The fourth ⁴S level of Ar¹⁵⁺, by projecting the repulsion

Ar¹⁵⁺ has three electrons around a clamped point nucleus of charge Z = 18. In the continuum, H = Σᵢ(pᵢ²/2 − 18/rᵢ) + Σᵢ<ⱼ 1/rᵢⱼ hartree. The sector ⁴S has spin 3/2, L = 0 and even parity, with multiplets at E₁ ≤ E₂ ≤ …. Enclose E₄.

Bounds and ranges are rounded outwards (lower ends down, upper ends up), with the blocks' levels rounded down. The shares kept and each step's gap come from the printed numbers.

Without repulsion the orbitals lie at −162/n², and ⁴S begins with 1s2s3s and 1s2p3p at −220.5; 1s2s4s and 1s2p4p at −212.625; 1s2s5s and 1s2p5p at −208.98. So E₄ ≥ −212.625. As Z → ∞ the fourth level becomes 97.4% 1s2p4p and 2.6% 1s2s4s. The hydrogenic Slater integrals of 1s2p4p, in units of Z, are F⁰ = 59/243, G¹ = 112/2187 for 1s2p; F⁰ = 120149/1953125, G¹ = 270144/48828125 for 1s4p; F⁰ = 1457/26244, F² = 65/6561, G⁰ = 560/177147, G² = 2128/531441 for 2p4p.

For a projector P on pair functions, Cauchy–Schwarz gives 1/r₁₂ ≥ P(P r₁₂ P)⁻¹P (Bazley). With a single function this replaces ⟨1/r₁₂⟩ by 1/⟨r₁₂⟩. At Z = 18 the three pairs of 1s2p4p ⁴S are:
pair | number | ⟨1/r₁₂⟩ | ⟨r₁₂⟩ | share kept
1s2p ³P° | 1 | F⁰ − G¹/3 = 4.063 | 0.2990 | 82%
1s4p ³P° | 1 | F⁰ − G¹/3 = 1.074 | 1.282 | 73%
2p4p ³S | 1 | F⁰ + 2F²/5 − G⁰ − 2G²/5 = 0.9849 | 1.303 | 78%
Summed over pairs, that keeps 4.89 of a repulsion of 6.12. With 1s2s4s mixed in, the first-order repulsion is 0.34142Z = 6.15.

Let P cover all pairs from 1s–4s, 2p–4p, so that an electron outside this set feels no repulsion. Lower all omitted orbitals of each l to the first of them, written for instance ≥5s (Fox). This comparison Hamiltonian splits into blocks. The inner block, with all three in the set, has 16 states, starting at −214.834, −213.896, −208.046 and −207.386. The others have infinitely degenerate levels. Here are the lowest few, one for each symmetry of the core, which is named by its largest component:
1s2s ³S + ≥5s: −199.487 − 162/25 ≥ −205.967
1s2p ³P° + ≥5p: −198.955 − 162/25 ≥ −205.435
1s + ≥3d, ≥3d: −162.000 − 162/9 − 162/9 ≥ −198.000
No such block undercuts −207.386, so E₄ ≥ −207.386.

Next we add hydrogenic shells or compact orbitals r^(l+j) exp(−14.4r), j = 0, 1, …, whose one-electron levels are also replaced by lower bounds. Compact (1,1) means one s and one p in all. At each step E₄ lies above the lesser of the two block columns, and below full CI in the same orbitals, all verified in interval arithmetic. Gaps are relative to 5.969, the best CI energy's rise above −212.625, and times leave out the integrals and the other moves.
step | added | states | inner block's fourth level | lowest other block | CI | gap | seconds | other moves tried, and their gaps
1 | 1s–4s, 2p–4p | 16 | −207.386 | ³S + ≥5s at −205.967 | −206.385 | 17% | 0.02 | –
2 | compact (1,1) | 40 | −207.008 | ³S + ≥5s at −205.712 | −206.432 | 9.6% | <0.01 | 5s, 5p: 12%
3 | 5s, 5p | 80 | −206.931 | ³S + ≥6s at −203.728 | −206.588 | 5.7% | 0.01 | compact (2,2,1): 5.8%
4 | compact (2,2,1) | 155 | −206.786 | ³S + ≥6s at −203.688 | −206.618 | 2.8% | 0.02 | 6s, 6p: 5.0%
5 | compact (3,3,2,1) | 288 | −206.726 | ³S + ≥6s at −203.678 | −206.634 | 1.5% | 0.06 | 6s, 6p: 2.3%; 3d: 2.7%
6 | compact (5,4,3,2) | 576 | −206.697 | ³S + ≥6s at −203.673 | −206.645 | 0.87% | 0.06 | 6s, 6p: 1.2%; 3d: 1.5%
7 | compact (7,6,5,4,3) | 1637 | −206.677 | ³S + ≥6s at −203.669 | −206.653 | 0.40% | 0.1 | 6s, 6p: 0.70%; 3d: 0.82%
8 | 3d | 1816 | −206.671 | ³S + ≥6s at −203.669 | −206.653 | 0.30% | 0.2 | 6s, 6p: 0.35%
9 | 6s, 6p | 2177 | −206.670 | ³S + ≥7s at −202.476 | −206.655 | 0.25% | 0.3 | 4d: 0.25%
10 | 4d | 2396 | −206.668 | ³S + ≥7s at −202.476 | −206.655 | 0.22% | 0.4 | 7s, 7p: 0.23%
11 | 7s, 7p | 2830 | −206.667 | ³S + ≥8s at −201.701 | −206.656 | 0.18% | 0.4 | –
12 | 8s, 8p | 3321 | −206.667 | ³S + ≥9s at −201.169 | −206.656 | 0.18% | 0.3 | –
Thus −206.667 ≤ E₄ ≤ −206.656, from step 12.

These diagnostics are uncertified, and use unrounded values. The last CI state's repulsion of 5.79 comes mainly from the pair symmetries below. The fourth column is the share that the projection misses in each step's own CI state. The last is how far the fourth inner level, whichever state that then is, falls if this symmetry's repulsion is dropped.
symmetry | pairs | repulsion | missed at steps 1–12 | fall
³P° | 1.95 | 4.77 | 15%, 3.8%, 3.2%, 1.2%, 0.62%, 0.38%, 0.18%, 0.17%, 0.17%, 0.16%, 0.16%, 0.16% | 1.68
³S | 1.05 | 1.02 | 20%, 11%, 5.9%, 4.0%, 2.3%, 1.3%, 0.94%, 0.36%, 0.36%, 0.18%, 0.18%, 0.18% | 2.31
In all 0.0096 is missed, 80% of it in ³P° pairs, against a last gap of 0.011. Traces aside, the CI state (in brackets, the inner block's) has 1.050 (1.050) s and 1.950 (1.950) p electrons, and in unscreened orbitals it includes 91.6% (91.7%) 1s2p4p, 3.7% (3.6%) 1s2p5p, 2.1% (2.1%) 1s2s4s and 1.2% (1.2%) 1s2p3p.

The ⁴S continuum starts at the lowest ³S level of Ar¹⁶⁺, which a separate calculation puts in [−199.166, −199.164]. So E₄ is bound by 7.490 to 7.503 hartree (203.81 to 204.17 eV). Step 12's other eigenvalues put E₁ in [−214.277, −214.271], E₂ in [−213.110, −213.097] and E₃ in [−207.512, −207.506]. With the inner block's next level in place of its fourth, the lower bound on E₅ first clears −206.656 at step 1, with −205.967, and reaches −204.456 at step 12, which proves E₅ − E₄ ≥ 2.200.

Beyond first order, Δ = E₄ + (21/32)Z² − 0.34142Z lies in [−0.188, −0.176]. Projection and CI at other charges give:
Si¹¹⁺, Z = 14 (1s–8s, 2p–8p, 3d–4d + 25 compact): E₄ in [−124.0304, −124.0226], Δ in [−0.1853, −0.1774]
Fe²³⁺, Z = 26 (1s–7s, 2p–7p, 3d–4d + 25 compact): E₄ in [−434.941, −434.924], Δ in [−0.193, −0.175]